Exactly solvable pieces for the mixed-spin (5/2, 3/2) Heisenberg model on a partly bond-decorated trellis lattice, J = (1, 1/3, 1/3)

Spins 5/2 (A sites) and 3/2 (B sites) sit on the infinite trellis lattice with an extra site on each bond of one kind. Its 2D cell has four sites (A1, A2, B1, B2), and A1(1,0) is A1 shifted by (1,0) cells. Each cell's seven bonds form three symmetry classes:
class 1, J₁ = 1: A1–A1(1,0), A2–A2(1,0) (original bonds, making chains)
class 2, J₂ = 1/3: A1–B1, A1–B2, A2–B1(−1,0), A2–B2 (making chains)
class 3, J₃ = 1/3: A1–A2(0,1) (original bonds, making dimers)
H = Σ J Sᵢ·Sⱼ counts each bond once, with ħ = 1. Bound the ground-state energy per site, e.

Decimal bounds are rounded outwards (lower ones down, upper ones up). Gaps and percentages come from the printed numbers.

Let cₖ be the mean of ⟨S·S⟩ over class k. The classes have 1/2, 1 and 1/4 bonds per site, so e = (1/2)c₁ + (1/3)c₂ + (1/12)c₃. An operator inequality on a small piece, averaged over its symmetry copies, constrains c₁, c₂ and c₃ in any state. Minimizing e under such constraints gives a lower bound. A piece's sites are numbered as listed, and a sum of spins shares its letter with its quantum number.

Single bonds allow −35/4 ≤ c₁, c₃ ≤ 25/4 for spins 5/2 and 5/2 and −21/4 ≤ c₂ ≤ 15/4 for spins 3/2 and 5/2, so e ≥ −329/48, with the optimum c = (−35/4, −21/4, −35/4).

Stars.
(a) On the three-arm star {A1, A1(1,0), A1(−1,0), A2(0,1)}, K = S₂+S₃+S₄ and T = S₁+K give S₁·K = (1/2)T(T+1) − (1/2)K(K+1) − 35/8, with minimum −85/4 at (K, T) = (15/2, 5) (next −75/4 at (13/2, 4), then −65/4 at (11/2, 3)). Its bonds 1–2, 1–3 (class 1) and 1–4 (class 3) give 2c₁ + c₃ ≥ −85/4, which the last optimum's −105/4 violates.
(b) On the four-arm star {A1, B1, B2, A1(1,0), A1(−1,0)}, K = S₂+S₃+S₄+S₅ and T = S₁+K give S₁·K = (1/2)T(T+1) − (1/2)K(K+1) − 35/8, with minimum −45/2 at (K, T) = (8, 11/2) (next −20 at (7, 9/2), then −35/2 at (6, 7/2)). Its bonds 1–4, 1–5 (class 1) and 1–2, 1–3 (class 2) give 2c₁ + 2c₂ ≥ −45/2, which the last optimum's −28 violates.
By (a) and (b), e = (1/12)(2c₁ + c₃) + (1/6)(2c₁ + 2c₂) ≥ −85/48 − 15/4 = −265/48, now at c = (−15/2, −15/4, −25/4).

Complete multipartite pieces.
(c) On the square {A1, A2(1,1), A1(1,0), A2(0,1)} (opposite corners first), K = S₁+S₂, L = S₃+S₄ and T = K+L give K·L = (1/2)T(T+1) − (1/2)L(L+1) − (1/2)K(K+1), with minimum −30 at (K, L, T) = (5, 5, 0) (next −29 at (5, 5, 1)). Its bonds 1–3, 2–4 (class 1) and 1–4, 2–3 (class 3) give 2c₁ + 2c₃ ≥ −30, which the last optimum's −55/2 satisfies.
They gain nothing, as c = (−15/2, −15/4, −25/4) still satisfies the one inequality kept for these pieces.

Trial states give upper bounds.
Point the spins in a plane, with A1 at 0°, A2 at 90°, B1 at 135°, B2 at 225°, and turn them by 180° and 90° per cell along the two axes. Then c₁ = (25/4)cos 180°, c₂ = (15/4)cos 135° and c₃ = (25/4)cos 180°, so e ≤ −4.5297.
Put A2 and B1 down and A1 and B2 up, reversing with each step along the first axis. Then 2 of 2, 3 of 4 and 1 of 1 bonds are antiparallel, so c = (−25/4, −15/8, −25/4) and e ≤ −205/48 < −4.2708.
On each antiparallel bond of class 1 or 2, with i up and j down, now apply exp(−2iθ SˣᵢSʸⱼ), and write s = sin θ, u = cos θ. These gates commute, and a partner of spin S shortens a site's mean spin by u^(2S). Summing 2S over a site's partners gives m = 13 (A1), 16 (A2), 10 (B1) and 5 (B2). With g = uᵐ⁻¹, a gated bond's ⟨S·S⟩ is multiplied by gᵢgⱼ + s(gᵢ + gⱼ), and any other's by u^(2S) for each partner that its ends don't share:
  c₁ = −(25/8)u²⁴ − (25/8)u³⁰ − (25/4)su¹² − (25/4)su¹⁵
  c₂ = (15/16)u¹⁸ − (15/16)u¹⁹ − (15/16)u²¹ − (15/16)u²⁴ − (15/16)su⁴ − (15/8)su⁹ − (15/16)su¹² − (15/8)su¹⁵
  c₃ = −(25/4)u²⁹
At s = 0.07, c ≈ (−6.6956, −2.1556, −5.8203) and e ≤ −4.5513.

Each row keeps the pieces above it, except in the last column. Gaps run from the exact fractions above to the −4.5513 of the gated state, relative to its magnitude.
pieces added | inequalities kept for these pieces (the strongest for each left side) | e ≥ | gap | e ≥ from these and single bonds
single bonds | 6 | −6.8542 | 51% | −6.8542
stars | 13 | −5.5209 | 21% | −5.5209
complete multipartite pieces | 1 | −5.5209 | 21% | −6.6459
The last column also rests on:
  for complete multipartite pieces, e = (5/12)c₁ + (1/3)c₂ + (1/24)(2c₁ + 2c₃) ≥ −175/48 − 7/4 − 5/4 = −319/48
Of the inequalities kept in all rows together, eleven aren't printed above, as no bound in the table needs them.

So −5.5209 ≤ e ≤ −4.5513. The gated state leaves slack 2.0385 in (a) and 4.7976 in (b). Multiplied by 1/12 and 1/6, that is 18% and 82% of the gap of 0.9696. With e ≤ −4.5513, the inequalities above force c₁ ≤ −4.144; c₂ ≤ 0.409.

Varying J₃ alone also uses:
  2c₁ + c₂ ≥ −75/4, from equal weights on the three-arm star {A1, B1, A1(1,0), A1(−1,0)}
  2c₁ + 2c₂ + c₃ ≥ −115/4, from equal weights on the five-arm star {A1, B1, B2, A1(1,0), A1(−1,0), A2(0,1)}
The bound is then a broken line:
J₃ | optimal c | e ≥
0 to 1 | (−15/2, −15/4, −25/4) | −5 − (25/16)J₃
1 to 2 | (−25/4, −15/4, −35/4) | −35/8 − (35/16)J₃